Ground-state phase diagram of the hard-core lattice gas on the chain

The infinite chain has a site at every integer x, and R is the distance between two sites. Each site has an occupation n = 0 or 1, and H = Σ V nᵢnⱼ − Σ μ nᵢ, counting each pair once, with couplings labelled by symmetry class. No two particles may form a pair of class 1, 2, 3, 4, 5 or 6.

class | R² | example | pairs per site
1 | 1 | 0 to 1 | 1
2 | 4 | 0 to 2 | 1
3 | 9 | 0 to 3 | 1
4 | 16 | −3 to 1 | 1
5 | 25 | −4 to 1 | 1
6 | 36 | −4 to 2 | 1
8 | 64 | −5 to 3 | 1
9 | 81 | −6 to 3 | 1

Bound the ground-state energy per site, E₀, for all real V₈, V₉ and μ.

With spatial averages θ = ⟨n⟩ and P = ⟨nᵢnⱼ⟩, the energy per site is E = −μθ + V₈P₈ + V₉P₉. An inequality that holds in every state of a small cluster can be averaged over all the cluster's symmetry images. That makes it a linear constraint on these moments in any configuration, periodic or not. Below, a, b, c, … are the values on a cluster's sites, in order, and brackets give the classes of their pairs.

On the straight row a at −7, b at 1, c at 2 [bc excluded; ab in class 8; ac in 9], the integer N = b+c−a has ⟨N⟩ = θ and ⟨N²⟩ = 3θ − 2P₈ − 2P₉, so N(N−1) ≥ 0 gives L₁ = θ − P₈ − P₉ ≥ 0.
On the straight row a at −4, b at −3, c at −2, d at −1, e at 0, f at 1, g at 2, k at 3, l at 4, m at 5, add these lines, whose means follow the arrows:
  a + m − 2(b + c + d + e + f + g + k + l) → −14θ
  −(al + bm) → −2P₈
  −4am → −4P₉
  2bl − (ak + cm) → 0, in a further class 7, with R² = 49
Over 17 allowed states the least sum is −2, so L₂ = 1 − 7θ − P₈ − 2P₉ ≥ 0.

These, with the obvious P₈ ≥ 0 and P₉ ≥ 0, enclose a polytope with 4 vertices. As E is linear, its least value at a vertex bounds E₀ from below.

vertex | k with Lₖ = 0 | θ | P₈ | P₉ | E
I | 1 | 0 | 0 | 0 | 0
II | 2 | 1/7 | 0 | 0 | −μ/7
III | 1, 2 | 1/8 | 1/8 | 0 | (V₈ − μ)/8
IV | 1, 2 | 1/9 | 0 | 1/9 | (V₉ − μ)/9

Periodic structures realize these:
I: the empty lattice.
II: particles only where x ≡ 0 mod 7 (7-site cell).
III: particles only where x ≡ 0 mod 8 (8-site cell).
IV: particles only where x ≡ 0 mod 9 (9-site cell).

As all 4 are realized, the bound is always exact. A realized vertex is a ground state wherever no adjacent vertex (in brackets) is lower:
I: μ ≤ 0 (II), V₈ ≥ μ (III), V₉ ≥ μ (IV).
II: μ ≥ 0 (I), 7V₈ + μ ≥ 0 (III), 7V₉ + 2μ ≥ 0 (IV).
III: μ ≥ V₈ (I), 7V₈ + μ ≤ 0 (II), 8V₉ + μ ≥ 9V₈ (IV).
IV: μ ≥ V₉ (I), 7V₉ + 2μ ≤ 0 (II), 9V₈ ≥ 8V₉ + μ (III).

The last table starts from the box in which each moment has its own range, and admits the Lₖ by cluster size. It counts the region's vertices and those that a structure realizes. The searches whose results were kept took 0.09 s, with candidate clusters and inequalities already listed.

inequalities | vertices | realized | relative volume
none | 8 | 1 | 3020
up to 3 sites | 4 | 1 | 504
up to 10 sites | 4 | 4 | 1.00